Pairing of 4 active protons in the orbits above ⁷⁸Ni: quasi-spin bounds

Above a frozen core, the model keeps three levels (f5/2, p3/2, p1/2) at ε = 0, 1.1, 2.5 MeV, with room for Ω = 3, 2, 1 time-reversed pairs. All 4 protons are paired (seniority 0). With p_j pairs in level j, and S₊ = Σ S_j₊ creating a pair in any state,
H = 2.2 p₂ + 5 p₃ − G S₊S₋, G = 0.4 MeV.
Bound the lowest energy E in this sector.

Bounds are rounded outwards (lower ones down, upper ones up), and the terms that go into them to the safe side. Gaps come from the printed numbers, unless stated otherwise.

The levels are quasi-spins 3/2, 1, 1/2, with S_j₊S_j₋ = p_j(Ω_j − p_j + 1). The Fermi sea p = (2, 0, 0) gives E ≤ 0 − 0.4·(2·2) = −1.6. The total quasi-spin is ≤ 3, so its Casimir gives S₊S₋ ≤ 2·5 = 10 and E ≥ 0 − 0.4·10 = −4. The state φ that attains 10 fills each level to 1/3, and has energy (1/3)·9.4 − 4 ≤ −0.866.

Schur complement. The state φ draws 2 of 6 places without replacement, so its energy variance is (2·4/5)·[34.68/6 − (9.4/6)²] ≤ 5.3209. Orthogonal to φ the quasi-spin is ≤ 2, so S₊S₋ ≤ 1·4 and H ≥ 0 − 0.4·4 = −1.6. With φ's energy rounded down, the lower root of (−0.8667 − E)(−1.6 − E) = 5.3209 gives E ≥ −3.570.

Cooper pairs as bosons. Since p_j ≥ S_j₊S_j₋/Ω_j, Cauchy–Schwarz shows that each pair has at least the energy z, for any z < 0 with G Σ Ω_j/(2ε_j − z) ≤ 1. At z = −1.6406 that sum is 0.4·(3/1.6406 + 2/3.8406 + 1/6.6406) < 1, so E ≥ 2·(−1.6406) ≥ −3.282.

Cauchy–Schwarz. With weights w = 0.6451, 0.2837, 0.0712 of sum 1, S₊S₋ ≤ Σ S_j₊S_j₋/w_j, so H ≥ Σ f_j(p_j) with convex f_j:
f₁ = −(0.4/0.6451) p(4 − p), increments −1.860, −0.620, 0.620
f₂ = 2.2 p − (0.4/0.2837) p(3 − p), increments −0.620, 2.200
f₃ = 5 p − (0.4/0.0712) p(2 − p), increments −0.618
The 2 smallest increments end at −0.620 (next: −0.620) and give p = (2, 0, 0), so E ≥ −2.4803 + 0 + 0 ≥ −2.481.

Barta. No off-diagonal element of H is positive, so E is at least the least local energy Hψ/ψ of any ψ > 0. With the amplitude Π x_j^p_j on each placement of the 2 pairs, Hψ/ψ = Σ 2ε_j p_j − G[2 + (Σ p_j/x_j)(Σ (Ω_j − p_j) x_j)]. For x = 1, 0.427, 0.242, the four lowest of the 5 fillings p and the highest are
(2, 0, 0): 0 − 0.4·(2 + 2·2.096) ≥ −2.477
(0, 1, 1): 7.2 − 0.4·(2 + 6.4742·3.427) ≥ −2.475
(0, 2, 0): 4.4 − 0.4·(2 + 4.6839·3.242) ≥ −2.475
(1, 1, 0): 2.2 − 0.4·(2 + 3.342·2.669) ≥ −2.168
(1, 0, 1): 5 − 0.4·(2 + 5.13224·2.854) ≥ −1.659
So E ≥ −2.477.

The projected BCS state (S₁₊ + 0.39 S₂₊ + 0.21 S₃₊)²|0⟩/2! has a squared norm of about 4.08, the t² coefficient of (1 + t)³ (1 + 0.1521 t)² (1 + 0.0441 t). It has ⟨p⟩ ≈ 1.73, 0.238, 0.0357 and, from unrounded values, Σ 2ε_j⟨p_j⟩ ≤ 0.7026 and ⟨S₊S₋⟩ ≥ 7.69159, so E ≤ 0.7026 − 0.4·7.69159 ≤ −2.3740. Barta's least and greatest local energies Hψ/ψ for a converged ψ > 0 (5 components, 10 ms) give −2.3753 ≤ E ≤ −2.3752, with ⟨p⟩ ≈ 1.73, 0.235, 0.0351. That upper bound is a gain of 0.7752 MeV on the sea, of which this projected state misses 0.15%.

The column G = 0.4 gives the gap from each lower bound above to −2.3752, as a share of that gain. The other two use their own gains, and retuned, unrounded bounds.
method | G = 0.1 | G = 0.4 | G = 1.6 | time
Casimir | 1173% | 210% | 38% | <1 ms
Schur | 2795% | 154% | 3.3% | <1 ms
bosons | 462% | 117% | 33% | 40 ms
Cauchy–Schwarz | 0.66% | 14% | 41% | 60 ms
Barta | 38% | 13% | 1.1% | 20 ms